Does a sum of classical squares stay positive?

(a) On the line, with [x, p] = i, let H be the Weyl-ordered operator with the symbol h = (p² − x²/2)² + 2(xp)². Prove or refute the claim H ≥ 0, and enclose E₀, the infimum of ⟨H⟩.
(b) As in (a), with h = (p² − x²)² + 2(xp)².
(c) As in (a), with h = (p² − 4x²)² + 2(xp)².

Bounds are rounded outwards (lower ones down, upper ones up). Gaps and percentages come from the rounded numbers as printed.

(a) Expanded, h = x⁴/4 + x²p² + p⁴. Weyl ordering turns x²p² into px²p − 1/2. So H = p⁴ + px²p + (1/4)x⁴ − 1/2.

H is real, so take ψ real. Products are reduced by parts: ∫fψψ′ = −½∫f′ψ², ∫fψ′ψ″ = −½∫f′ψ′² and ∫fψψ″ = ∫(½f″ψ² − fψ′²).

The squares
  ‖ψ″ − (1/2)x²ψ + (11/15)ψ‖² = ⟨p⁴ + px²p − (22/15)p² + (1/4)x⁴ − (11/15)x² − 104/225⟩
  (22/15)‖ψ′ + (31/44)xψ‖² = ⟨(22/15)p² + (961/1320)x² − 31/30⟩
  (7/1320)‖xψ‖² = ⟨(7/1320)x²⟩
add up to ⟨H − 224/225⟩, so E₀ ≥ 224/225 > 0.99555.

The state e^(−7x²/20) has ⟨p⁴⟩ = 147/400, ⟨px²p⟩ = 3/4 and ⟨x⁴⟩ = 75/49, so E₀ ≤ 147/400 + 3/4 + 75/196 − 1/2 = 19603/19600 < 1.00016.

So 0.99555 ≤ E₀ ≤ 1.00016, a gap of 0.46% of |E₀|. Numerically (uncertified) E₀ ≈ 1.000000. On the same scale the lower bound misses it by 0.45%, and the upper by 0.016%. The claim holds here. It can fail: the symbol x²p² gives px²p − 1/2, whose infimum is −1/4.

(b) Expanded, h = x⁴ + p⁴. So H = p⁴ + x⁴.

The squares
  ‖ψ″ + (1/2)ψ‖² = ⟨p⁴ − p² + 1/4⟩
  ‖x²ψ − (1/2)ψ‖² = ⟨x⁴ − x² + 1/4⟩
  ‖ψ′ + xψ‖² = ⟨p² + x² − 1⟩
add up to ⟨H − 1/2⟩, so E₀ ≥ 1/2 = 0.5.

Mixing xψ′ into the squares does better:
  ‖ψ″ + x²ψ + (7/5)xψ′ + (7/10)ψ‖² = ⟨p⁴ − (1/25)px²p − (14/5)p² + x⁴ − (14/5)x² + 151/100⟩
  (1/25)‖xψ′ + (1/2)ψ‖² = ⟨(1/25)px²p − 1/100⟩
  (14/5)‖ψ′ + xψ‖² = ⟨(14/5)p² + (14/5)x² − 14/5⟩
These add up to ⟨H − 13/10⟩, so E₀ ≥ 13/10 = 1.3.

The state e^(−x²/2) has ⟨p⁴⟩ = 3/4 and ⟨x⁴⟩ = 3/4, so E₀ ≤ 3/4 + 3/4 = 3/2 = 1.5.

The state (1 + 2x²/5)e^(−4x²/5) has ⟨p⁴⟩ = 336/415 and ⟨x⁴⟩ = 13425/21248, so E₀ ≤ 336/415 + 13425/21248 < 1.442.

So 1.300 ≤ E₀ ≤ 1.442, a gap of 10% of |E₀|. Numerically (uncertified) E₀ ≈ 1.3967. On the same scale the lower bounds 0.500 and 1.300 miss it by 64% and 6.9%, and the upper bounds 1.500 and 1.442 by 7.4% and 3.2%. The claim holds here.

(c) Expanded, h = 16x⁴ − 6x²p² + p⁴. So H = p⁴ − 6px²p + 16x⁴ + 3.

The squares
  ‖ψ″ + 3x²ψ + (1/4)ψ‖² = ⟨p⁴ − 6px²p − (1/2)p² + 9x⁴ + (3/2)x² + 97/16⟩
  7‖x²ψ − (1/4)ψ‖² = ⟨7x⁴ − (7/2)x² + 7/16⟩
  (1/2)‖ψ′ + 2xψ‖² = ⟨(1/2)p² + 2x² − 1⟩
add up to ⟨H + 5/2⟩, so E₀ ≥ −5/2 = −2.5.

Mixing xψ′ into the squares does better:
  ‖ψ″ + 4x²ψ + (7/5)xψ′ + (7/10)ψ‖² = ⟨p⁴ − (151/25)px²p − (14/5)p² + 16x⁴ − (56/5)x² + 751/100⟩
  (1/25)‖xψ′ + (1/2)ψ‖² = ⟨(1/25)px²p − 1/100⟩
  (14/5)‖ψ′ + 2xψ‖² = ⟨(14/5)p² + (56/5)x² − 28/5⟩
These add up to ⟨H − 11/10⟩, so E₀ ≥ 11/10 = 1.1.

The state e^(−x²) has ⟨p⁴⟩ = 3, ⟨px²p⟩ = 3/4 and ⟨x⁴⟩ = 3/16, so E₀ ≤ 3 − 9/2 + 3 + 3 = 9/2 = 4.5.

So 1.10 ≤ E₀ ≤ 4.50, a gap of 139% of |E₀|. Numerically (uncertified) E₀ ≈ 2.439. On the same scale the lower bounds −2.50 and 1.10 miss it by 203% and 55%, and the upper by 85%. The claim holds here.